The best order of 6 unequal inverse-square repellers in a linear harmonic trap

6 classical particles move on the x axis: 2 of kind A (charge q = 1, trap energy 0.5x²), 2 of kind B (charge q = 4, trap energy 0.5x²), 1 of kind C (charge q = 6, trap energy 0.5x²) and 1 of kind D (charge q = 9, trap energy 0.5x²). A pair at distance r adds qq′/r². Find the order in the ground state, and enclose its energy E₀.

Bounds, including the cost of other orders, are rounded outwards (lower ones down, upper ones up), and the closest rival's energy down and its slack up. Percentages come from the printed bounds.

Clusters first. Write each trap energy as kx²/2. The k total 6, so Lagrange's identity bounds the trap energy below by Σ_pairs kk′r²/12, and each pair can be minimized alone.
pair | number | energy | best r | minimum
AA | 1 | (1/12)r² + 1/r² | 1.861 | 0.5774
AB | 4 | (1/12)r² + 4/r² | 2.632 | 1.1547
AC | 2 | (1/12)r² + 6/r² | 2.913 | 1.4142
AD | 2 | (1/12)r² + 9/r² | 3.224 | 1.7321
BB | 1 | (1/12)r² + 16/r² | 3.722 | 2.3094
BC | 2 | (1/12)r² + 24/r² | 4.12 | 2.8284
BD | 2 | (1/12)r² + 36/r² | 4.559 | 3.4641
CD | 1 | (1/12)r² + 54/r² | 5.045 | 4.2426
So E₀ ≥ 30.62. The sum of a triple's three such pair energies has the minimum (certified as below) AAB 3.290 (×2), AAC 3.812 (×1), AAD 4.450 (×1), BAB 4.899 (×2), BAC 5.637 (×4), BAD 6.548 (×4), CAD 7.528 (×2), BBC 9.542 (×1), BBD 10.830 (×1), CBD 12.066 (×2). Each pair lies in 4 triples, and dividing the total by 4 gives E₀ ≥ 33.23. The 15 clusters of 4, divided by 6, give 36.95. The 6 clusters of 5, divided by 4, give 40.73.

In a fixed order each pair energy is convex in x′ − x, so it lies above its tangent at trial positions, a constant force 2qq′/r³. The particles then decouple. With G the net force on one from the others, minimizing kx²/2 − Gx gives E ≥ E_trial − Σ (kx − G)²/(2k) for that whole order. Take CBAABD at −4.21, −1.8, −0.48, 0.37, 1.69, 4.43. For each later particle, a row gives the distance, the pair energy and the force on that particle.
C₁ | 2.41, 4.13216, 3.4292 | 3.73, 0.43125, 0.2312 | 4.58, 0.28604, 0.1249 | 5.9, 0.68946, 0.2337 | 8.64, 0.72338, 0.1674
B₂ | 1.32, 2.29568, 3.4783 | 2.17, 0.84946, 0.7829 | 3.49, 1.31362, 0.7528 | 6.23, 0.92753, 0.2978
A₃ | 0.85, 1.38408, 3.2567 | 2.17, 0.84946, 0.7829 | 4.91, 0.37332, 0.1521
A₄ | 1.32, 2.29568, 3.4783 | 4.06, 0.546, 0.269
B₅ | 2.74, 4.79514, 3.5001
particle | G | kx | slack
C₁ | −4.1864 | −4.21 | 0.00028
B₂ | −1.8826 | −1.8 | 0.0034
A₃ | −0.4822 | −0.48 | 2.4×10⁻⁶
A₄ | 0.4172 | 0.37 | 0.0011
B₅ | 1.7476 | 1.69 | 0.0017
D₆ | 4.3864 | 4.43 | 0.00095
The rows' pair energies sum to 6.26229 + 5.38629 + 2.60686 + 2.84168 + 4.79514, and the trap adds 21.90620. The minimum for CBAABD is therefore in [43.7910, 43.7985].

trial for CBAABD | lower | upper | gap/E₀
equal spacing 1.7 from −4.25, matched to the equilibrium | −198 | 55 | 578%
equilibrium rounded to 0.1 | 43.27 | 43.82 | 1.3%
equilibrium rounded to 0.01 | 43.7910 | 43.7985 | 0.017%
equilibrium rounded to 0.001 | 43.797833 | 43.797930 | 0.00022%
Measured from the final upper bound, the cluster bounds leave 30%, 24%, 16% and 7.0%.

The closest rival, CBABAD, taken at −4.33, −1.94, −0.59, 0.69, 2.01, 4.17, has the unbalanced forces −0.018, −8×10⁻⁵, −0.024, 0.076, −0.027, −0.017, so it can't go below its energy less its slack, 44.774 − 0.004 = 44.77. Certifying all 90 orders (up to reflection) at their equilibria, in interval arithmetic, took 0.2 s. The table has the lowest 14 and the highest two.
rank | order | spacings | E, at least
1 | CBAABD | 2.40, 1.33, 0.85, 1.32, 2.73 | 43.797923
2 | CBABAD | 2.39, 1.35, 1.28, 1.32, 2.16 | 44.774
3 | CABABD | 1.86, 1.30, 1.29, 1.35, 2.72 | 45.00
4 | CBBAAD | 2.38, 1.86, 1.25, 0.89, 2.11 | 45.25
5 | BCAABD | 2.33, 1.51, 0.86, 1.33, 2.73 | 45.54
6 | CAABBD | 1.82, 0.88, 1.23, 1.86, 2.71 | 45.69
7 | BBAACD | 2.11, 1.33, 0.86, 1.49, 2.99 | 45.95
8 | CABBAD | 1.85, 1.28, 1.80, 1.30, 2.15 | 46.41
9 | BCABAD | 2.31, 1.54, 1.30, 1.31, 2.16 | 46.64
10 | BBACAD | 2.09, 1.37, 1.45, 1.49, 2.20 | 47.29
11 | BCBAAD | 2.29, 2.08, 1.24, 0.89, 2.11 | 47.29
12 | BABACD | 1.59, 1.27, 1.29, 1.52, 2.97 | 47.48
13 | BACABD | 1.61, 1.44, 1.46, 1.36, 2.72 | 47.55
14 | BDAABC | 2.57, 1.72, 0.87, 1.34, 2.40 | 47.70
89 | ABBDCA | 1.26, 1.77, 2.19, 2.49, 1.40 | 64.97
90 | ABCDBA | 1.26, 1.96, 2.44, 2.20, 1.25 | 66.24
The first equilibrium's energy is at most 43.797924. So 43.797923 ≤ E₀ ≤ 43.797924, and the ground state is CBAABD. Any inequivalent order costs at least 0.97 more, about 2.2% of E₀.